Local energies of the spin-½ Ising J₁–J₂ chain with a field along x and a field along z

Each site n ∈ ℤ has a spin Sₙ of length ½ (ħ = 1), and

H = Σₙ [SᶻₙSᶻₙ₊₁ + 2 SᶻₙSᶻₙ₊₂ − 0.75 Sˣₙ − Sᶻₙ].

Bound the ground-state energy per site, e, by Barta's inequality with Jastrow functions.

Bounds are rounded outwards (lower ones down, upper ones and ⟨H⟩ up), but a fraction's decimal after ≈ is rounded to the nearest. Gaps come from the printed bounds.

No off-diagonal element in the z basis is positive. The ground state is then nonnegative, so for any ψ > 0, e is an average of the local energy Hψ/ψ per site over configurations, and at least its minimum.

For ψ = 1 the local energy is −0.125 on the repeated pattern ↑, 0.875 on ↓, −19/24 on ↑↑↓, −11/24 on ↑↓↓, −0.625 on ↑↑↑↓ and −0.875 on ↑↑↓↓, and a search of all patterns finds nothing lower than −0.875.

For ψ = Πₙ u^(Sᶻₙ) v^(2 SᶻₙSᶻₙ₊₁) w^(2 SᶻₙSᶻₙ₊₂), lowering Sᶻₙ multiplies ψ by u⁻¹ v^(−2Sᶻₙ₋₁ − 2Sᶻₙ₊₁) w^(−2Sᶻₙ₋₂ − 2Sᶻₙ₊₂) (with the values before the move).

pattern | local energy | at u = 3/2, v = 9/10, w = 5/8
↑ | 0.25 − 0.375u⁻¹v⁻²w⁻² | −0.5401
↓ | 1.25 − 0.375uv⁻²w⁻² | −0.5278
↑↓ | 0.25 − 0.1875(u⁻¹v²w⁻² + uv²w⁻²) | −0.5924
↑↑↓ | −5/12 − 0.25u⁻¹ − 0.125uv²w² | −0.6427
↑↑↑↓ | −0.25 − 0.09375(u⁻¹v⁻²w² + uv²w²) − 0.1875u⁻¹w⁻² | −0.6446
↑↑↓↓ | −0.5 − 0.1875(u⁻¹w² + uw²) | −0.6587

Each piece of the local energy depends on at most five consecutive spins, so a configuration is a path through overlapping words, and the lowest is a cycle. The table shows a few, including the lowest from a search of them all, the pattern ↑↑↓↓, so e ≥ −1349/2048 ≈ −0.6587.

A matrix-product state of bond dimension 32 gives e ≤ −0.598. Each row below optimizes one factor for every product of z components of its type. The factors printed above were simplified, so a row of the same type can do better. A gap is the distance to −0.598 as a fraction of |e| ≈ 0.598.

products | factors | e ≥ | gap | some lowest patterns | ⟨H⟩ in ψ | time
one site | 1 | −0.875 | 46% | ↑↑↓↓ | −0.37499 | 0.01 s
pairs, distance ≤ 1 | 2 | −0.875 | 46% | ↑↑↓↓ | −0.37499 | 0.01 s
pairs, distance ≤ 2 | 3 | −0.652 | 9.0% | ↓, ↑↓, ↑↑↑↓ | −0.574 | 0.01 s
pairs, distance ≤ 3 | 4 | −0.652 | 9.0% | ↓, ↑↓, ↑↑↑↓ | −0.572 | 0.01 s
pairs, distance ≤ 4 | 5 | −0.626 | 4.7% | ↑↑↓↑↑↓↓, ↑↑↓↑↑↓↑↓↑↓, ↑↑↑↓↑↑↓↓↑↑↓ | −0.588 | 0.04 s
pairs, distance ≤ 5 | 6 | −0.623 | 4.2% | ↑↑↑↓↑↑↓, ↑↑↓↑↑↓↓, ↑↑↓↑↑↓↓↑↑↓↓ | −0.5890 | 0.05 s
pairs, distance ≤ 6 | 7 | −0.623 | 4.2% | ↑↑↑↓↑↑↓, ↑↑↓↑↑↓↓, ↑↑↓↓↓↑↓ | not computed | 0.1 s
degree ≤ 4, distance ≤ 4 | 15 | −0.618 | 3.3% | ↑↑↓↓, ↑↑↓↑↑↓↓, ↑↑↓↑↓↑↓ | −0.5902 | 0.1 s
degree ≤ 4, distance ≤ 5 | 26 | −0.615 | 2.8% | ↑↑↓↓, ↑↑↑↑↓↑↓, ↑↑↓↑↓↑↓ | −0.5921 | 0.3 s

So local energies and that state give −0.615 ≤ e ≤ −0.598. The lower bound comes from the optimized factors of the row “degree ≤ 4, distance ≤ 5”, by a separate certificate that is not printed. For comparison, locally translation-invariant density matrices on six spins give e ≥ −0.617 (0.1 s).